The Neumann gap of a hexomino

· · A · ·
B C D E F

With ∂ψ/∂n = 0 on the boundary of these 6 unit squares, the continuum −∇² has λ₁ = 0. Bound λ₂. Where is its eigenfunction steepest?

Bounds are rounded outwards (lower ones down, upper ones up). Widths come from the printed bounds.

Let m be the mean of ψ on a square. Over adjacent pairs, Σ(m − m′)² ≤ ∫|∇ψ|², and the variance within the squares is at most ∫|∇ψ|²/π². Adding the variances between and within them gives 1/λ₂ ≤ 1/a + 1/π², where a is the gap of the squares' graph Laplacian.

The graph is a tree. Join every pair of squares by its path. By Cauchy–Schwarz, 6/a is at most the largest total length of the paths through one link.

link | smaller side | sizes | each side's summed distances to it | total length
CD | BC | 2, 4 | 1, 4 | 2×4 + 4×1 + 2×4 = 20
DE | EF | 2, 4 | 1, 4 | 2×4 + 4×1 + 2×4 = 20
BC | B | 1, 5 | 0, 8 | 5 + 8 = 13
EF | F | 1, 5 | 0, 8 | 5 + 8 = 13
AD | A | 1, 5 | 0, 6 | 5 + 6 = 11

So a ≥ 3/10 and λ₂ ≥ 0.291. The Laplacian has the diagonal (1, 1, 2, 3, 2, 1). With 0.381 taken off it, the pivots are 0.619, 0.619, 0.0035, −285, 1.62, 0.0027. Only D's is negative, so a > 0.381 and λ₂ ≥ 0.366. From above, try a bilinear ψ with these corner values:

  ·   ·   1  −1   ·   ·
−20 −16  −4   4  16  20
−20 −16  −6   6  16  20

Summed from A to F, ∫|∇ψ|² = (154 + 96 + 736 + 616 + 736 + 96)/6 = 1217/3, ∫ψ² = (52 + 11712 + 4336 + 304 + 4336 + 11712)/36 = 8113/9 and ∫ψ = 0. Without its mean, ψ gives λ₂ ≤ 0.451. On triangles of diameter h, Crouzeix–Raviart elements with Liu's correction, and conforming linear ones, give these lower and upper bounds:

h | edges | lower | upper | width/upper | time
1 | 43 | 0.388 | 0.453 | 14% | 6 ms
1/2 | 158 | 0.407 | 0.432 | 5.8% | 8 ms
1/4 | 604 | 0.4147 | 0.4239 | 2.2% | 20 ms
1/8 | 2360 | 0.4175 | 0.4210 | 0.83% | 80 ms (also bounding λ₃ to λ₆)

As the last mesh also gives λ₃ ≥ 0.967, the level is simple. An accurate trial state spends these percentages of its kinetic energy in each square, uncertified:

 ·  ·  4  ·  ·
 5 28 30 28  5

C, D and E take 86% of it, on 50% of the area.